Order of two Bloch levels at K in a hexagonal lattice with space group P6/mmm

A particle in the infinite continuum has H = −∇² + V, with

V = 0.1 C₁ − 0.05 C₂ − 0.05 C₃
C₁ = cos z
C₂ = cos 2z
C₃ = [cos x + cos y + cos(x − y)] cos z

The coordinates are the phases bᵢ·r of the cell's reciprocal basis, so ∇² = ∂x² + ∂x∂y + ∂y² + 0.25∂z², with energies in units of ħ²b₁²/2m. Reciprocal vectors G = (h, j, l) have integer entries, and |G|² = h² + hj + j² + 0.25l².

At Bloch vectors ±k, with k = (1/3, 1/3, 0), sector A is even under (x, y, z) → (x, x − y, z), and odd under (−x, −x + y, z) and (−x, −x + y, −z). Sector B is even under (−x, −x + y, z) and (x, y, −z), and odd under (−y, −x, z). Bound their lowest levels, E_A and E_B, and Δ = E_B − E_A.

Bounds are rounded outwards (lower ones down, upper ones up). Percentages and bounds on Δ come from the printed numbers.

Term by term V ≥ −(0.1×1 + 0.05×1 + 0.05×3) = −0.3, and subdividing the cell proves V ≥ v = −0.226.

Sector A has symmetrized waves of kinetic energy 1/3, 7/12, 4/3, …, of which 13 are needed.

function | kinetic energy t | mean square
f₁ = sin(2x/3 − y/3) + sin(x/3 + y/3) | 1/3 | 1
f₂ = sin(2x/3 − y/3) cos z + sin(x/3 + y/3) cos z | 7/12 | 1/2
f₃ = sin(4x/3 − 2y/3) + sin(2x/3 + 2y/3) | 4/3 | 1
f₄ = sin(2x/3 − y/3) cos 2z + sin(x/3 + y/3) cos 2z | 4/3 | 1/2
f₅ = sin(4x/3 − 2y/3) cos z + sin(2x/3 + 2y/3) cos z | 19/12 | 1/2
f₆ = sin(5x/3 − y/3) + sin(4x/3 + y/3) | 7/3 | 1
f₇ = sin(5x/3 − 4y/3) + sin(x/3 + 4y/3) | 7/3 | 1
f₈ = sin(4x/3 − 2y/3) cos 2z + sin(2x/3 + 2y/3) cos 2z | 7/3 | 1/2
f₉ = sin(5x/3 − y/3) cos z + sin(4x/3 + y/3) cos z | 31/12 | 1/2
f₁₀ = sin(5x/3 − 4y/3) cos z + sin(x/3 + 4y/3) cos z | 31/12 | 1/2
f₁₁ = sin(2x/3 − y/3) cos 3z + sin(x/3 + y/3) cos 3z | 31/12 | 1/2
f₁₂ = sin(5x/3 − y/3) cos 2z + sin(4x/3 + y/3) cos 2z | 10/3 | 1/2
f₁₃ = sin(5x/3 − 4y/3) cos 2z + sin(x/3 + 4y/3) cos 2z | 10/3 | 1/2

C₁f₁ = f₂
C₂f₁ = f₄
C₃f₁ = −(1/2) f₂ + (1/2) f₅ + (1/2) f₉ + (1/2) f₁₀
Vf₁ = 0.125 f₂ − 0.05 f₄ − 0.025 f₅ − 0.025 f₉ − 0.025 f₁₀
C₁f₂ = (1/2) f₁ + (1/2) f₄
C₂f₂ = (1/2) f₂ + (1/2) f₁₁
C₃f₂ = −(1/4) f₁ + (1/4) f₃ − (1/4) f₄ + (1/4) f₆ + (1/4) f₇ + (1/4) f₈ + (1/4) f₁₂ + (1/4) f₁₃
Vf₂ = 0.0625 f₁ − 0.025 f₂ − 0.0125 f₃ + 0.0625 f₄ − 0.0125 f₆ − 0.0125 f₇ − 0.0125 f₈ − 0.025 f₁₁ − 0.0125 f₁₂ − 0.0125 f₁₃

So f₁ has energy θ = 1/3, and squared couplings (after normalization) w₂ = 0.125²/2 = 0.0078125, w₄ = 0.05²/2 = 0.00125, w₅ = 0.025²/2 = 0.0003125, w₉ = 0.025²/2 = 0.0003125 and w₁₀ = 0.025²/2 = 0.0003125. Orthogonal to f₁ and f₂, H ≥ t + v ≥ 4/3 − 0.226 = 1661/1500. So E = 0.2984 is a lower bound if the Schur complement of H − E on f₁ and f₂ is nonnegative. Each other function lowers that by at most the product of its couplings over t + v − E, which leaves [[a, b], [b, c]], with
a = 131/3750 − 0.00125/(6067/7500) − 0.0003125/(3971/3750) − 0.000625/(7721/3750) ≥ 0.03278
c = 3899/30000 − (27/12800)/(6067/7500) − (1/2560)/(13567/7500) − 0.0003125/(7721/3750) − (1/6400)/(21067/7500) ≥ 0.12693
|b| = |0.0625 + 0.0015625/(6067/7500)| ≤ 0.06444
As a > 0 and ac ≥ b², E_A ≥ 0.2984. From above, f₁ + u f₂ has energy (1/3 + 0.125 u + (67/240) u²)/(1 + 0.5 u²), and u = −0.49 gives E_A ≤ 0.3028.

Sector B starts at t = 1/3, 7/12, 4/3, …, of which ten are needed.

function | t | mean square
g₁ = sin(2x/3 − y/3) − sin(x/3 − 2y/3) − sin(x/3 + y/3) | 1/3 | 3/2
g₂ = [sin(2x/3 − y/3) − sin(x/3 − 2y/3) − sin(x/3 + y/3)] cos z | 7/12 | 3/4
g₃ = sin(4x/3 − 2y/3) − sin(2x/3 − 4y/3) − sin(2x/3 + 2y/3) | 4/3 | 3/2
g₄ = [sin(2x/3 − y/3) − sin(x/3 − 2y/3) − sin(x/3 + y/3)] cos 2z | 4/3 | 3/4
g₅ = [sin(4x/3 − 2y/3) − sin(2x/3 − 4y/3) − sin(2x/3 + 2y/3)] cos z | 19/12 | 3/4
g₆ = sin(5x/3 − 4y/3) + sin(5x/3 − y/3) − sin(4x/3 − 5y/3) − sin(4x/3 + y/3) − sin(x/3 − 5y/3) − sin(x/3 + 4y/3) | 7/3 | 3
g₇ = [sin(4x/3 − 2y/3) − sin(2x/3 − 4y/3) − sin(2x/3 + 2y/3)] cos 2z | 7/3 | 3/4
g₈ = [sin(5x/3 − 4y/3) + sin(5x/3 − y/3) − sin(4x/3 − 5y/3) − sin(4x/3 + y/3) − sin(x/3 − 5y/3) − sin(x/3 + 4y/3)] cos z | 31/12 | 3/2
g₉ = [sin(2x/3 − y/3) − sin(x/3 − 2y/3) − sin(x/3 + y/3)] cos 3z | 31/12 | 3/4
g₁₀ = [sin(5x/3 − 4y/3) + sin(5x/3 − y/3) − sin(4x/3 − 5y/3) − sin(4x/3 + y/3) − sin(x/3 − 5y/3) − sin(x/3 + 4y/3)] cos 2z | 10/3 | 3/2

C₁g₁ = g₂
C₂g₁ = g₄
C₃g₁ = g₂ − g₅ + (1/2) g₈
Vg₁ = 0.05 g₂ − 0.05 g₄ + 0.05 g₅ − 0.025 g₈
C₁g₂ = (1/2) g₁ + (1/2) g₄
C₂g₂ = (1/2) g₂ + (1/2) g₉
C₃g₂ = (1/2) g₁ − (1/2) g₃ + (1/2) g₄ + (1/4) g₆ − (1/2) g₇ + (1/4) g₁₀
Vg₂ = 0.025 g₁ − 0.025 g₂ + 0.025 g₃ + 0.025 g₄ − 0.0125 g₆ + 0.025 g₇ − 0.025 g₉ − 0.0125 g₁₀

Here θ = 1/3, and w₂ = 0.05²/2 = 0.00125, w₄ = 0.05²/2 = 0.00125, w₅ = 0.05²/2 = 0.00125 and w₈ = 0.025² = 0.000625. Keeping g₁ and g₂, with E = 0.3244 below 4/3 − 0.226:
a = 67/7500 − 0.00125/(1468/1875) − 0.00125/(7747/7500) − 0.000625/(15247/7500) ≥ 0.00581
c = 3509/30000 − 0.0009375/(1468/1875) − 0.000625/(3343/1875) − 0.0003125/(15247/7500) − (1/6400)/(5218/1875) ≥ 0.1152
|b| = |0.025 + 0.000625/(1468/1875)| ≤ 0.0258
As a > 0 and ac ≥ b², E_B ≥ 0.3244. From above, g₁ + u g₂ has energy (1/3 + 0.05 u + (67/240) u²)/(1 + 0.5 u²), and u = −0.22 gives E_B ≤ 0.3280.

So far 0.0216 ≤ Δ ≤ 0.0296, which already puts A lower. Now let P project on a sector's n functions of least kinetic energy, listed above or not. Ritz's upper bound ignores the rest. Schur's lower bound keeps the couplings to them, but lowers V to −0.226 among them. Aronszajn's lowers W = V + 0.226 ≥ 0 to WP(PWP)⁻¹PW, and also bounds the second level, which Temple's inequality needs.

sector | n | Ritz (upper) | Schur | Aronszajn | Temple | (upper − best lower)/splitting | time
A | 1 | 0.334 | 0.254 | 0.268 | 0.250 | 257% | 4 ms
A | 4 | 0.29991 | 0.29918 | 0.29920 | 0.29579 | 2.8% | 4 ms
A | 9 | 0.29961 | 0.29923 | 0.29924 | 0.29687 | 1.4% | 4 ms
A | 21 | 0.29926613 | 0.29926562 | 0.29926563 | 0.29925875 | 0.0019% | 6 ms
B | 1 | 0.334 | 0.305 | 0.308 | 0.248 | 101% | 5 ms
B | 4 | 0.3264 | 0.3247 | 0.3248 | 0.3177 | 6.2% | 5 ms
B | 9 | 0.3249996 | 0.3249947 | 0.3249948 | 0.3249375 | 0.019% | 5 ms
B | 22 | 0.32499511 | 0.32499510 | 0.32499510 | 0.32499497 | 3.9×10⁻⁵% | 6 ms

Hence 0.02572897 ≤ Δ ≤ 0.02572948, and A is lower. Among all the levels at this k (uncertified), E_A is shared by bands 1 and 2 and E_B is band 3.

First-order perturbation theory gives Δ = 0, missing the splitting. Second order gives 1/3 − 0.0078125/0.25 − 0.00125/1 − 0.0003125/1.25 − 0.000625/2.25 ≈ 0.30030556 for A, which is provably too high, by about 4.0% of |Δ|. For B it gives 1/3 − 0.00125/0.25 − 0.00125/1 − 0.00125/1.25 − 0.000625/2.25 ≈ 0.32580556, which is provably too high, by about 3.1% of |Δ|.

Against E_A ≈ 0.2992656 (from a more precise calculation), at n = 9 the Ritz value, 0.2996082, is 0.0003426 too high and the Schur bound, 0.2992344, is 0.0000312 too low. The omitted part of the state has mean kinetic energy 2.6 and mean potential −0.04 (uncertified), where the bound assumes −0.226. Giving every omitted function the least of their kinetic energies, 31/12, makes the Schur bound 0.2992289, which multiplies its error by 1.2. Using the floor −0.3 instead makes the Schur bound 0.2992206, which multiplies its error by 1.4.